Covering a molecule with small reduced density matrices: some out-of-plane π and unpaired electrons of FeCl(CN)₂ with its Fe–C5 bond stretched to 3.90 Å

FeCl(CN)₂, trigonal planar at the metal, with its Fe–C5 bond stretched from 1.92 to 3.90 Å. It lies in the xy plane. Bond lengths in Å: C3–N4, C5–N6 1.17. We keep 9 electrons in 8 localized ROHF/def2-SVP orbitals of the quartet, and freeze the other 60. Filled in the mean field: 1 = pz(Cl), 2 = πz(C3–N4), 3 = πz(C5–N6). Half filled: 4 = dxz(Fe), 5 = d(Fe), 6 = dyz(Fe). Empty: 7 = πz*(C3–N4), 8 = πz*(C5–N6).

H = Σ h_pq E_pq + ½ Σ (pq|rs)(E_pq E_rs − δ_qr E_ps), where E_pq = a_p†a_q + b_p†b_q, and a and b annihilate up and down electrons. Our bounds are for this finite model, defined by these rounded integrals, with h_pq = h_qp, (pq|rs) = (qp|rs) = (rs|pq) and all others zero. Repulsion integrals under 3 were replaced by their mean field. All energies are in millihartree.
h11 = −2291, h22 = −2163, h33 = −1587, h44 = −3861, h55 = −3835, h66 = −3800, h77 = −1798, h88 = −1219, h12 = 4, h14 = −220, h16 = −106, h17 = −10, h24 = 165, h26 = −76, h27 = −149, h36 = 1, h38 = −29, h46 = −9, h47 = −67, h67 = 29, h68 = 1
(11|11) = 507, (11|22) = 134, (11|33) = 90, (11|44) = 257, (11|55) = 257, (11|66) = 251, (11|77) = 135, (11|88) = 93, (22|22) = 507, (22|33) = 85, (22|44) = 221, (22|55) = 217, (22|66) = 216, (22|77) = 519, (22|88) = 89, (33|33) = 522, (33|44) = 114, (33|55) = 115, (33|66) = 116, (33|77) = 85, (33|88) = 517, (44|44) = 941, (44|55) = 882, (44|66) = 874, (44|77) = 225, (44|88) = 121, (55|55) = 909, (55|66) = 857, (55|77) = 222, (55|88) = 122, (66|66) = 957, (66|77) = 221, (66|88) = 123, (77|77) = 560, (77|88) = 89, (88|88) = 551
(14|14) = 14, (16|16) = 4, (24|24) = 8, (27|27) = 153, (38|38) = 148, (45|45) = 22, (46|46) = 37, (47|47) = 4, (56|56) = 38
(11|14) = −32, (11|16) = −15, (11|17) = −6, (11|24) = −10, (11|26) = 6, (11|27) = 17, (11|38) = 9, (11|46) = 6, (11|47) = 7, (22|14) = 10, (22|16) = 6, (22|17) = 3, (22|24) = 27, (22|26) = −13, (22|27) = −27, (22|38) = 8, (22|46) = −4, (22|47) = −12, (22|67) = 6, (33|14) = 3, (33|24) = −3, (33|27) = 6, (33|38) = −47, (44|12) = −3, (44|14) = 79, (44|16) = 35, (44|17) = 4, (44|24) = −58, (44|26) = 25, (44|27) = 43, (44|38) = 15, (44|47) = 36, (44|67) = −18, (55|12) = −3, (55|14) = 73, (55|16) = 35, (55|17) = 4, (55|24) = −54, (55|26) = 24, (55|27) = 43, (55|38) = 15, (55|46) = 7, (55|47) = 33, (55|67) = −18, (66|14) = 73, (66|16) = 39, (66|17) = 4, (66|24) = −54, (66|26) = 28, (66|27) = 43, (66|38) = 15, (66|47) = 33, (66|67) = −21, (77|14) = 10, (77|16) = 6, (77|17) = 3, (77|24) = 28, (77|26) = −13, (77|27) = −36, (77|38) = 8, (77|46) = −5, (77|47) = −14, (77|67) = 7, (88|14) = 4, (88|24) = −3, (88|27) = 7, (88|38) = −14
(14|16) = 7, (14|24) = −6, (14|27) = 3, (14|47) = 3, (16|46) = 4, (24|26) = −4, (24|27) = −12, (24|47) = −4, (26|27) = 6, (26|46) = −3, (27|47) = 15, (27|67) = −7, (45|56) = −4

We want to raise a lower bound on the energy E of the lowest quartet by treating small clusters of orbitals exactly. Which clusters should they be, and how much does it matter that they agree where they overlap? The variational 2-RDM (two-electron reduced density matrix) lower bound, or bootstrap, is a semidefinite program. Its unknowns are the one- and two-body moments (expectation values), and it minimizes ⟨H⟩ under conditions that the true state meets. The moments that it finds, the minimizer, need not be those of any state. They can be taken real, and averaged over spin rotations and the changes of orbitals' signs that leave H unchanged. For an open shell, averaging over rotations makes the program smaller but the bound weaker. We start with the sum rules ⟨N⟩ = 9, ⟨E_pq N⟩ = 9⟨E_pq⟩ and ⟨S²⟩ = 15/4, and with ⟨O†O⟩ ≥ 0 for every O that removes two electrons (the P condition), adds two (Q) or moves one (G). At each step we try several further conditions, and keep the cheapest that gains at least half as much as the best.

For orbital 1, say, n1 = E11, m1 = 2 − n1, q1 = n1 − 1, S1 is its spin, and z1, s1 and d1 project on zero, single and double occupation. A configuration lists the number of electrons in each orbital. The upper bound comes from a truncated configuration-interaction (CI) trial state, here CI in the configurations 22211100, 20211120, 22011102, 20011122, 20221110 and 21201120, at −14842.039. Its main configurations, with their weights rounded down, are 22211100 93.8%, 20211120 3.1%, 22011102 2.7%, 20011122 0.09%, 20221110 0.05%, 21201120 0.03%. We build several such states with the help of full CI, which is affordable here, and pick one with a small error. Full CI also guides the search, by showing how much is left to gain. Numbers are computed in floating point unless they are called proved. Proved bounds are rounded outwards. Unproved energies and gains can be off by 1 in their last digit, as we round them so that they add up. Working uses the printed numbers, an expectation value given without working uses the unrounded moments, and a 0 may be a small number rounded.

Step 1. P, Q and G give −14850.128, which leaves a gap of 8.089. We show a few of the moments, rounded, in units of 10⁻⁴. We mostly pick ones that differ a lot from the trial state's, or that a test below depends on.
moment | meaning | trial state | minimizer
m3 | holes in πz(C5–N6) | 573 | 2399
z2 | πz(C3–N4) empty | 329 | 347
z3 | πz(C5–N6) empty | 286 | 261
m3n8 | holes in πz(C5–N6) times electrons in πz*(C5–N6) | 1146 | 2156
S2·S6 | spin correlation of πz(C3–N4) and dyz(Fe) | 1 | −477
S3·S6 | spin correlation of πz(C5–N6) and dyz(Fe) | 0 | 483
E42 | an electron from πz(C3–N4) to dxz(Fe) | −34 | −19
Against the trial state, the minimizer changes the terms of H that move no electrons by −4.35. Among the others, it saves most on moving an electron from πz(C3–N4) to dxz(Fe) (−2.03), then an electron from πz(C5–N6) to πz*(C5–N6) (−1.37), then an electron from πz(C3–N4) to dyz(Fe) (−0.73).

Erdahl's T1 condition is ⟨O†O + OO†⟩ ≥ 0 for any sum O of products of three annihilators. The three-body terms cancel. T2 is like T1, but for products of a creator followed by two annihilators. The negative eigenvalues of the whole T1 matrix, over spin orbitals, add up to −5939 in those units, with most weight on products of the orbitals 267 (15%), 247 (13%), 237 (12%) and 448 (10%). Those of T2 add up to −13333, led by 2†26 (9%), 6†27 (7%), 2†24 (6%) and 3†44 (5%).

To find the numbered tests, we scan thousands of simple inequalities at the minimizer, and pick a few that it breaks, favouring short ones with a large estimated gain.

(1) The spin of dyz(Fe) can couple to πz(C3–N4) only while that holds one electron, and S2·S6 is −¾ in a singlet and ¼ in a triplet. So S2·S6 ≥ −¾ s2.
⟨¾ s2 + S2·S6⟩ = ¾(58) + (−477) = −433.5, which is impossible. The trial state gives 3.7.

(2) X = m3 − n8, or 2 less the electrons in πz(C5–N6) and πz*(C5–N6), takes integer values, so X² ≥ X.
⟨X⟩ = ⟨m3 − n8⟩ = 2399 − 1078 = 1321
⟨X²⟩ = ⟨m3 + n8 + 2 z3 + 2 d8 − 2 m3n8⟩ = 2399 + 1078 + 2(261) + 2(295) − 2(2156) = 277
⟨½X(X − 1)⟩ = ½(277) − ½(1321) = −522, which is impossible. The trial state gives 0.

We can ask that a few orbitals have a positive reduced density matrix, with only the electron numbers and spins that the other orbitals can complete. Its higher moments are new unknowns, shared with any other condition on those orbitals.
A condition's cost is its number of Lagrange multipliers: one for an equation or inequality, and r(r + 1)/2 for each spin block with r rows, which makes 6304 for P, Q and G. Its least eigenvalue is that of its matrix at the current minimizer, in the moments' units, with a row for each distinct product of operators. Its gain is the rise in the bound when we add it and solve again. A density matrix has a row for each allowed state. Higher moments are chosen to make the least eigenvalue as large as possible, even where kept conditions share them.
We rank the small sets of orbitals by an estimate of their gain, and try the leading ones and a few others. Once we have kept two sets of four orbitals, we rank only sets of three, and try a set of four only if a test points to it or it was a runner-up in the last step.
condition | cost | least eigenvalue | gain
density matrix of {2,6} | 15 | −72 | 0.118
density matrix of {3,8} | 15 | −70 | 5.392
density matrix of {1,3,8} | 104 | −19 | 6.278
density matrix of {2,3,8} | 104 | −19 | 5.541
density matrix of {2,4,8} | 104 | −19 | 0.132
density matrix of {3,7,8} | 104 | −19 | 5.644
density matrix of {1,2,3,8} | 878 | −5.3 | 6.390
density matrix of {1,3,7,8} | 878 | −5.3 | 6.361
We keep the density matrix of {3,8}, and the gap falls to 2.697.

T2′ extends T2 by letting each of its two squares add its own single annihilators, on any of the same orbitals, to O. Braces limit O to some orbitals. Doublet or quartet limits O to that spin. Occupation probabilities are only the diagonal of a density matrix: each pattern of up and down electrons on the orbitals gets a nonnegative probability. Three-positivity is ⟨O†O⟩ ≥ 0 for every O with terms of degree one and three, with the three-body moments as new unknowns.
How much of that density matrix was needed? Each of these follows from it, and is tried in its place.
condition | cost | least eigenvalue | gain | part of its gain
T1 on {3,8} | 3 | −281 | 5.391 | over 99%
quartet T2 on {3,8} | 3 | 241 | 0.000 | 0%
density matrices of {3} and {8} | 6 | 244 | 0.000 | 0%
occupation probabilities of {3,8} | 10 | −69 | 5.353 | 99%
T2′ on {3,8} | 81 | −21 | 0.886 | 16%
T1 on {3,8} plus T2′ on {3,8} | 84 | – | 5.391 | over 99%
three-positivity on {3,8} | 122 | −141 | 5.391 | over 99%

Step 2.
moment | meaning | trial state | minimizer
m1n8 | holes in pz(Cl) times electrons in πz*(C5–N6) | 0 | 164
m3n8 | holes in πz(C5–N6) times electrons in πz*(C5–N6) | 1146 | 1164
S2·S4 | spin correlation of πz(C3–N4) and dxz(Fe) | 0 | −255
S2·S6 | spin correlation of πz(C3–N4) and dyz(Fe) | 1 | −239
E42 | an electron from πz(C3–N4) to dxz(Fe) | −34 | −148

(3) The spin of πz(C3–N4) can't pair fully with dxz(Fe) and dyz(Fe) at once. They have spin j ≤ 1, and its product with a spin ½ is at least −(j + 1)/2. So S2·(S4 + S6) ≥ −s2.
⟨s2 + S2·S4 + S2·S6⟩ = 75 + (−255) + (−239) = −419, which is impossible. The trial state gives 4.6.

(4) An odd number of electrons in πz(C5–N6) and πz*(C5–N6) leaves a net spin. With Y = 2 m1 + m3 − n8 − 1 and T = S3 − S8, Y + 2Tz is odd, so its square is at least 1, and averaging over rotations gives 3Y² + 4T² ≥ 3.
⟨Y²⟩ = ⟨1 − m3 + 3 n8 + 8 z1 + 2 z3 + 2 d8 + 4 m1m3 − 4 m1n8 − 2 m3n8⟩ = 10000 − 868 + 3(582) + 8(2) + 2(294) + 2(288) + 4(16) − 4(164) − 2(1164) = 9138
⟨T²⟩ = ⟨¾ s3 + ¾ s8 − 2 S3·S8⟩ = ¾(281) + ¾(6) − 2(0) ≈ 215
⟨3Y² + 4T² − 3⟩ = 3(9138) + 4(215) − 30000 = −1726, which is impossible. The trial state gives 0.

An independent density matrix keeps its higher moments to itself, which matters only if it has two or more orbitals in common with another.
condition | cost | least eigenvalue | gain if independent | gain
density matrix of {1,3,8} | 104 | −4.6 | 0.886 | 0.886
density matrix of {1,5,8} | 104 | −16 | – | 0.025
density matrix of {2,4,6} | 104 | −15 | – | 0.226
density matrix of {2,4,8} | 104 | −14 | – | 0.086
density matrix of {3,7,8} | 104 | −2.5 | 0.252 | 0.252
density matrix of {1,3,5,8} | 878 | −4.5 | 0.955 | 0.955
density matrix of {2,4,6,7} | 878 | −3.8 | – | 0.782
We keep the density matrix of {1,3,8}, and the gap falls to 1.811.

Step 3.
moment | meaning | trial state | minimizer
q4 | excess electrons in dxz(Fe) | 1 | 108
q4q5 | excess electrons in dxz(Fe) times excess electrons in d(Fe) | 0 | −79
S2·S4 | spin correlation of πz(C3–N4) and dxz(Fe) | 0 | −279
S2·S6 | spin correlation of πz(C3–N4) and dyz(Fe) | 1 | −318
E42 | an electron from πz(C3–N4) to dxz(Fe) | −34 | −210

The negative eigenvalues of T1 add up to −4219, led by 247 (14%), 267 (13%), 358 (9%) and 368 (8%). Those of T2 add up to −14437, led by 2†26 (5%), 2†24 (5%), 6†27 (4%) and 4†27 (3%).

(5) X = q4 + q5, the electrons in dxz(Fe) and d(Fe) less 2, takes integer values, so X² ≥ X.
⟨X⟩ = ⟨q4 + q5⟩ = 108 + 102 = 210
⟨X²⟩ = ⟨2 − s4 − s5 + 2 q4q5⟩ = 20000 − 9884 − 9896 + 2(−79) = 62
⟨½X(X − 1)⟩ = ½(62) − ½(210) = −74, which is impossible. The trial state gives 3.7.

condition | cost | least eigenvalue | gain if independent | gain
density matrix of {4,5} | 15 | −9.3 | – | 0.155
density matrix of {2,4,6} | 104 | −17 | – | 0.257
density matrix of {3,4,5} | 104 | −18 | – | 0.233
density matrix of {3,5,8} | 104 | −18 | 0.069 | 0.069
density matrix of {4,5,8} | 104 | −13 | – | 0.194
density matrix of {1,3,5,8} | 878 | −4.9 | 0.069 | 0.069
density matrix of {2,4,5,6} | 878 | −6.1 | – | 0.873
density matrix of {2,4,6,7} | 878 | −4.4 | – | 0.901
The last addition has cut the gain of the density matrix of {1,3,5,8} from 0.955 to 0.069. We keep the density matrix of {2,4,6,7}, and the gap falls to 0.910.

Step 4.
moment | meaning | trial state | minimizer
q5 | excess electrons in d(Fe) | 0 | 76
m2q5 | holes in πz(C3–N4) times excess electrons in d(Fe) | 0 | −50
S3·S5 | spin correlation of πz(C5–N6) and d(Fe) | 0 | 119
S5·S7 | spin correlation of d(Fe) and πz*(C3–N4) | 1 | 89
E42 | an electron from πz(C3–N4) to dxz(Fe) | −34 | −58
Against the trial state, the minimizer changes the terms of H that move no electrons by +2.00. Among the others, it saves most on moving an electron from πz(C3–N4) to dxz(Fe) (−0.55), then an electron from pz(Cl) to dxz(Fe) (−0.34), then a pair from πz(C3–N4) to πz*(C3–N4) (−0.34).

(6) An orbital that is empty or doubly occupied acts as a spin ½ (Anderson's pseudospin), which adding a pair flips. W = ¼[(n2 − 1)(n5 − 1) + (E25² + E52²)] is a product of the pseudospins of πz(C3–N4) and d(Fe). It is ¼ or −¾ if neither is singly occupied, and otherwise 0. So W ≤ ¼(1 − s5).
⟨¼(1 − s5) − W⟩ = ⟨¼ − ¼ q5 − ¼ s5 + ¼ m2q5 − ½ E52²⟩ = 2500 − ¼(76) − ¼(9922) + ¼(−50) − ½(0) = −12, which is impossible. The trial state gives 0.

condition | cost | least eigenvalue | gain if independent | gain
density matrix of {2,5} | 15 | −7.5 | – | 0.020
density matrix of {1,3,7} | 104 | 0.02 | 0.000 | 0.000
density matrix of {1,4,7} | 104 | −1.4 | 0.059 | 0.078
density matrix of {2,4,5} | 104 | −3.4 | 0.216 | 0.219
density matrix of {2,7,8} | 104 | −3.0 | 0.019 | 0.025
density matrix of {1,4,5,6} | 878 | −0.55 | 0.180 | 0.181
density matrix of {2,4,5,6} | 878 | −0.99 | 0.319 | 0.319
We keep the density matrix of {2,4,5}, and the gap falls to 0.691.

Step 5. The unit is now 10⁻⁵.
moment | meaning | trial state | minimizer
m2n7 | holes in πz(C3–N4) times electrons in πz*(C3–N4) | 13147 | 13429
n7n8 | electrons in πz*(C3–N4) times electrons in πz*(C5–N6) | 367 | 3456
S3·S5 | spin correlation of πz(C5–N6) and d(Fe) | 0 | 775
E72 | an electron from πz(C3–N4) to πz*(C3–N4) | 0 | −739
E72² | a pair from πz(C3–N4) to πz*(C3–N4) | −35410 | −35635

The negative eigenvalues of T1 add up to −20933, led by 237 (13%), 358 (10%), 278 (8%) and 368 (7%). Those of T2 add up to −81201, led by 7†37 (4%), 3†35 (4%), 8†27 (3%) and 7†78 (3%).

(7) An odd number of electrons in πz(C3–N4), πz*(C3–N4) and πz*(C5–N6) leaves a net spin. With Y = m2 − n7 + n8 − 1 and T = S2 − S7 + S8, Y + 2Tz is odd, so 3Y² + 4T² ≥ 3.
⟨Y²⟩ = ⟨1 − m2 + 3 n7 − n8 + 2 z2 + 2 d7 + 2 d8 − 2 m2n7 + 2 m2n8 − 2 n7n8⟩ = 100000 − 6863 + 3(6779) − 5789 + 2(3363) + 2(3335) + 2(2891) − 2(13429) + 2(2621) − 2(3456) = 98335
⟨T²⟩ = ⟨¾ s2 + ¾ s7 + ¾ s8 − 2 S2·S7 + 2 S2·S8 − 2 S7·S8⟩ = ¾(138) + ¾(109) + ¾(8) − 2(2) + 2(2) − 2(1) ≈ 189
⟨3Y² + 4T² − 3⟩ = 3(98335) + 4(189) − 300000 = −4239, which is impossible. The trial state gives 442.

condition | cost | least eigenvalue | gain if independent | gain
density matrix of {1,4,7} | 104 | −8.1 | 0.039 | 0.049
density matrix of {2,4,8} | 104 | −36 | 0.004 | 0.005
density matrix of {2,5,6} | 104 | −21 | 0.042 | 0.044
density matrix of {2,7,8} | 104 | −27 | 0.016 | 0.017
density matrix of {1,2,7,8} | 878 | −11 | 0.027 | 0.036
density matrix of {1,4,5,6} | 878 | −1.2 | 0.057 | 0.073
density matrix of {2,3,7,8} | 878 | −16 | 0.031 | 0.032
density matrix of {2,4,5,6} | 878 | −5.8 | 0.100 | 0.100
We keep the density matrix of {2,4,5,6}, and the gap falls to 0.591.

These five additions cost 1979. Leaving out each addition in turn would lose 0.000, 0.022, 0.347, 0.000 and 0.100. So the density matrix of {2,4,5}, for one, could now be dropped. For comparison, P, Q and G would leave 0.605 with all of T1 at a cost of 15792, or 2.520 with all of T2′ at a cost of 164856.

For the member of the multiplet with Sz = S, which S₊ annihilates, instead of the average over rotations, P, Q and G alone would cost 18200 and leave an energy gap of 0.497.

For the conditions that we kept, the Lagrange multipliers write H as a constant plus terms with nonnegative expectation values (a sum-of-squares certificate, too long to print). Rounding them and the trial state, checking in exact arithmetic and rounding the result outwards proves −14842.630 ≤ E ≤ −14842.039.
Evaluating the certificate in the trial state shows where the remaining gap is, rounded so as to add up: 0.038 in P, 0.025 in Q, 0.335 in G, 0.034 in the density matrix of {1,3,8}, 0.138 in the density matrix of {2,4,6,7} and 0.021 in the density matrix of {2,4,5,6}. The other conditions have under 0.001 each. Full CI gives −14842.509, so 0.470 of the gap is the trial state's own error.